11 particles with the Coulomb repulsion 1/r in a periodic 3D cell

11 identical classical particles lie in a periodic cell of volume 11, which is a 2 : 2 : 1 box. They and their images interact by v(r) = 1/r, in a uniform neutralizing background. Enclose e₀, the least value of the energy per particle e.

Bounds, including those on the frustration, are rounded outwards (lower ones down, upper ones up). Gaps come from the printed bounds.

The edges are 2.802, 2.802, 1.401, and the wave exp(2πik·x) with indices (n₁ n₂ n₃) has k² = q/7.851, where q = n₁² + n₂² + 4n₃². Take Ewald's split v = s + w with s = erfc(√π r)/r, and let a hat denote the Fourier transform. Then e = b + ½ Σ s(r) + ½ Σ m ŵ(k). The first sum is over a particle's partners and images, averaged over particles, and the second over k ≠ 0, with m = |Σ exp(2πik·x)|²/121. The constant is b = [−ŝ(0) − w(0)]/2 = −1.5. Both sums are nonnegative, and a particle's own images give 0.000318, so e₀ ≥ −1.4997.

A Bravais lattice fits if its reciprocal basis has integer indices with determinant ±11. The best found are:
basis | q | first three r (partners) | ½ Σ s | ½ Σ m ŵ | e, at most
(2 −1 −1) (1 2 1) (0 2 −1) | 9, 9, 8 | 1.027 (2), 1.05 (2), 1.081 (2) | 0.03083 | 0.03454 | −1.4346
(1 −1 −1) (2 −1 1) (1 3 0) | 6, 9, 10 | 0.927 (2), 0.953 (2), 1.202 (2) | 0.0448 | 0.0533 | −1.4019
(1 −1 −1) (0 2 −1) (3 0 1) | 6, 8, 13 | 0.845 (2), 1.118 (4), 1.195 (2) | 0.0529 | 0.0577 | −1.3894
(1 0 1) (1 −3 0) (2 2 −1) | 5, 10, 12 | 0.892 (2), 0.953 (2), 1.058 (2) | 0.0554 | 0.0771 | −1.3675
None of 304 numerical descents beats the first.

Following Delsarte and Yudin, move a function g(x) = Σ g_k cos(2πk·x)/11 from the first sum to the second. Both stay nonnegative if g lies below s summed over images and g_k ≥ −ŵ(k), and the bound rises by [g₀ − g(0)]/2. Linear programs find g, and Taylor bounds on boxes prove the inequality. Gaps are relative to the 0.0654 between b and the upper bound. Unused waves have g_k = 0, so their ½ Σ m ŵ is dropped, which is listed for the best trial on the same scale. The relaxed (dual) optimum can give an unused wave an impossible m ≤ −0.002, and the first with k² < 5.5 is named.
q up to | waves | lower bound | gap | dropped | violated | seconds
2 | 8 | −1.4901 | 85% | 53% | m(0 0 1) = −0.82 | 0.3
5 | 30 | −1.4746 | 61% | 53% | m(1 1 1) = −0.14 | 0.3
9 | 70 | −1.4516 | 26% | 10% | m(3 2 0) = −0.068 | 0.6
18 | 168 | −1.4415 | 11% | under 0.1% | m(4 0 1) = −0.20 | 0.3
26 | 300 | −1.4406 | 9.2% | under 0.1% | m(5 3 0) = −0.019 | 0.7
38 | 494 | −1.4406 | 9.2% | under 0.1% | m(6 0 1) = −0.063 | 0.9
So −1.4406 ≤ e₀ ≤ −1.4346.

Some waves of the best certificate, with m averaged over those related by symmetry (uncertified; 0 means zero within the solvers' tolerance):
indices | number | q | k | ŵ | ŵ + g_k | m, relaxed | m, trial
(1 0 0) | 4 | 1 | 0.357 | 1.68 | 1.73 | 0 | 0
(1 1 0) | 4 | 2 | 0.505 | 0.561 | 0.585 | 0 | 0
(0 0 1) | 2 | 4 | 0.714 | 0.126 | 0.112 | 0 | 0
(2 0 0) | 4 | 4 | 0.714 | 0.126 | 0.123 | 0 | 0
(1 0 1) | 8 | 5 | 0.798 | 0.0676 | 0.0512 | 0 | 0
(2 1 0) | 8 | 5 | 0.798 | 0.0676 | 0.0596 | 0 | 0
(1 1 1) | 8 | 6 | 0.874 | 0.0378 | 0.0230 | 0 | 0
(2 0 1) | 8 | 8 | 1.009 | 0.0127 | 0.0016 | 0 | 0.25
(2 2 0) | 4 | 8 | 1.009 | 0.0127 | 0.0048 | 0 | 0
(2 1 1) | 16 | 9 | 1.071 | 0.00758 | 0 | 0.37 | 0.25
(3 0 0) | 4 | 9 | 1.071 | 0.00758 | 0 | 0.14 | 0
(3 1 0) | 8 | 10 | 1.129 | 0.00457 | 0 | 0.22 | 0.25
(2 2 1) | 8 | 12 | 1.236 | 0.00171 | 0 | 0.24 | 0
(3 0 1) | 8 | 13 | 1.287 | 0.00106 | 0 | 0.075 | 0
(3 2 0) | 8 | 13 | 1.287 | 0.00106 | 0 | 0.090 | 0.25
Over all waves, and from unrounded values, the trial's ½ Σ (ŵ + g_k) m is 57% of the gap, with 27% from (2 0 1), and its pairs' s − g is the rest.

The infinite bcc crystal has e = −1.44423. This cell provably frustrates it, by between 0.0036 and 0.0097 per particle.